Completing the square for a sum of exponentials

(a) A particle in three dimensions has H = −∇² + V with V = −36e^(−r) + 10e^(−3r) (ħ²/2m = 1). E₀ is its lowest energy. Bound E₀ from below by factorizing H, and from above by a trial state.
(b) As in (a), with V = −60e^(−r) + 10e^(−3r).

Bounds are rounded outwards (lower ones down, upper ones up). Gaps, and the percentages by which bounds miss, come from the rounded numbers as printed.

(a) The ground state has no node, so work among s states. On u = rψ, with u(0) = 0, H acts as −u″ + Vu. Put z = 1 − e^(−r) ∈ (0, 1), so that z′ = 1 − z and V = −26 + 6z + 30z² − 10z³.

For real W(r), integrating ‖u′ + Wu‖² by parts gives H = A†A + U, with A = d/dr + W and U = V + W′ − W² (it is enough to treat u that vanish near r = 0). As A†A ≥ 0, E₀ ≥ inf U, and a number lies under U if the difference can be written with no negative term.

With W = a/z, U = −(a² + a)/z² + a/z − 26 + 6z + 30z² − 10z³, and inf U is largest near a = −0.368. For W = −1/(2z),
  W′ = 1/(2z²) − 1/(2z) and W² = 1/(4z²)
  U = 1/(4z²) − 1/(2z) − 26 + 6z + 30z² − 10z³
  z²(U + 167/8) = 1/4 − z/2 − 41z²/8 + 6z³ + 30z⁴ − 10z⁵ = (z − 1/4)²[z²(25 − 10z) + 153z/8 + 5/128] + (363/128)(z − 13/44)² ≥ 0
so E₀ ≥ −167/8 = −20.875.

With W = a/z + bz, U = −(a² + a)/z² + a/z − 2ab + b − 26 + (6 − b)z + (30 − b²)z² − 10z³, and inf U is largest near a = −0.793 and b = 4.54. For W = 9z/2 − 4/(5z),
  W′ = 4/(5z²) − 4/(5z) + 9/2 − 9z/2 and W² = 16/(25z²) − 36/5 + 81z²/4
  U = 4/(25z²) − 4/(5z) − 143/10 + 3z/2 + 39z²/4 − 10z³
  z²(U + 71/5) = 4/25 − 4z/5 − z²/10 + 3z³/2 + 39z⁴/4 − 10z⁵ = (z − 1/4)²[(1 − z)(3/4 + 21z/4 + 10z²) + 4/235] + (3267/3008)(z − 53/165)² ≥ 0
so E₀ ≥ −71/5 = −14.2.

Upper bound. The mean energy of any trial state is at least E₀. The state u = z e^(−ar) has ⟨zⁿ⁺¹⟩/⟨zⁿ⟩ = (n + 3)/(2a + n + 3), and kinetic energy a(a + 1). So ⟨H⟩ = a(a + 1) − 26 + 18/(2a + 3) + 180/((a + 2)(2a + 3)) − 300/((a + 2)(2a + 3)(2a + 5)), which has a minimum near a = 1.64, and a = 18/11 gives E₀ ≤ 522/121 − 26 + 66/23 + 363/46 − 6655/4186 < −12.514.

A more flexible state does better. Take u = (1 + 11z/2)φ with φ = z e^(−5r/2), so that u′/φ = 1/z + 15/2 − 99z/4. Averaging over the normalized φ², ⟨zⁿ⁺¹⟩/⟨zⁿ⟩ = (n + 3)/(n + 8), so ⟨1/z²⟩ = 21, ⟨1/z⟩ = 7/2, ⟨z⟩ = 3/8, ⟨z²⟩ = 1/6, ⟨z³⟩ = 1/12, ⟨z⁴⟩ = 1/22 and ⟨z⁵⟩ = 7/264. Then
  norm = ⟨1 + 11z + 121z²/4⟩ = 1 + 33/8 + 121/24 = 61/6
  kinetic = ⟨1/z² + 15/z + 27/4 − 1485z/4 + 9801z²/16⟩ = 21 + 105/2 + 27/4 − 4455/32 + 3267/32 = 345/8
  potential = ⟨−26 − 280z − 1381z²/2 + 1003z³/2 + 1595z⁴/2 − 605z⁵/2⟩ = −26 − 105 − 1381/12 + 1003/24 + 145/4 − 385/48 = −2817/16
and E₀ ≤ (345/8 − 2817/16)/(61/6) = −6381/488 < −13.075.

So −14.200 ≤ E₀ ≤ −13.075, a gap of 8.7% of the zero-point energy (12.9). Numerically (uncertified) E₀ ≈ −13.1291. On the same scale the lower bounds −20.875 and −14.200 miss it by 60% and 8.3%, and the upper bounds −12.514 and −13.075 by 4.8% and 0.42%. In the numerical state, and for the last W, ⟨A†A⟩ makes up 8% of E₀ + 71/5 and ⟨U + 71/5⟩ the other 92%.

(b) Put z = 1 − e^(−r) ∈ (0, 1), so that z′ = 1 − z and V = −50 + 30z + 30z² − 10z³.

With W = a/z, U = −(a² + a)/z² + a/z − 50 + 30z + 30z² − 10z³, and inf U is largest near a = −0.394. For W = −1/(2z),
  W′ = 1/(2z²) − 1/(2z) and W² = 1/(4z²)
  U = 1/(4z²) − 1/(2z) − 50 + 30z + 30z² − 10z³
  z²(U + 801/20) = 1/4 − z/2 − 199z²/20 + 30z³ + 30z⁴ − 10z⁵ = (z − 1/5)²[z²(26 − 10z) + 204z/5 + 533/100] + 23/625 ≥ 0
so E₀ ≥ −801/20 = −40.05.

With W = a/z + bz, U = −(a² + a)/z² + a/z − 2ab + b − 50 + (30 − b)z + (30 − b²)z² − 10z³, and inf U is largest near a = −0.742 and b = 6.16. For W = 6z − 2/(3z),
  W′ = 2/(3z²) − 2/(3z) + 6 − 6z and W² = 4/(9z²) − 8 + 36z²
  U = 2/(9z²) − 2/(3z) − 36 + 24z − 6z² − 10z³
  z²(U + 1439/48) = 2/9 − 2z/3 − 289z²/48 + 24z³ − 6z⁴ − 10z⁵ = (z − 1/4)²[(1 − z)(15/8 + 21z + 10z²) + 613/384] + (97/128)(z − 1/12)² ≥ 0
so E₀ ≥ −1439/48 > −29.98.

Upper bound. The state u = z e^(−ar) has ⟨zⁿ⁺¹⟩/⟨zⁿ⟩ = (n + 3)/(2a + n + 3), and kinetic energy a(a + 1). So ⟨H⟩ = a(a + 1) − 50 + 90/(2a + 3) + 180/((a + 2)(2a + 3)) − 300/((a + 2)(2a + 3)(2a + 5)), which has a minimum near a = 2.22, and a = 2 gives E₀ ≤ 6 − 50 + 90/7 + 45/7 − 25/21 = −544/21 < −25.90.

A more flexible state does better. Take u = (1 + 8z)φ with φ = z e^(−7r/2), so that u′/φ = 1/z + 23/2 − 44z. Averaging over the normalized φ², ⟨zⁿ⁺¹⟩/⟨zⁿ⟩ = (n + 3)/(n + 10), so ⟨1/z²⟩ = 36, ⟨1/z⟩ = 9/2, ⟨z⟩ = 3/10, ⟨z²⟩ = 6/55, ⟨z³⟩ = 1/22, ⟨z⁴⟩ = 3/143 and ⟨z⁵⟩ = 3/286. Then
  norm = ⟨1 + 16z + 64z²⟩ = 1 + 24/5 + 384/55 = 703/55
  kinetic = ⟨1/z² + 23/z + 177/4 − 1012z + 1936z²⟩ = 36 + 207/2 + 177/4 − 1518/5 + 1056/5 = 1827/20
  potential = ⟨−50 − 770z − 2690z² + 2390z³ + 1760z⁴ − 640z⁵⟩ = −50 − 231 − 3228/11 + 1195/11 + 480/13 − 960/143 = −62292/143
and E₀ ≤ (1827/20 − 62292/143)/(703/55) < −26.93.

So −29.98 ≤ E₀ ≤ −26.93, a gap of 13% of the zero-point energy (23.0). Numerically (uncertified) E₀ ≈ −27.017. On the same scale the lower bounds −40.05 and −29.98 miss it by 57% and 13%, and the upper bounds −25.90 and −26.93 by 4.9% and 0.38%. In the numerical state, and for the last W, ⟨A†A⟩ makes up 18% of E₀ + 1439/48 and ⟨U + 1439/48⟩ the other 82%.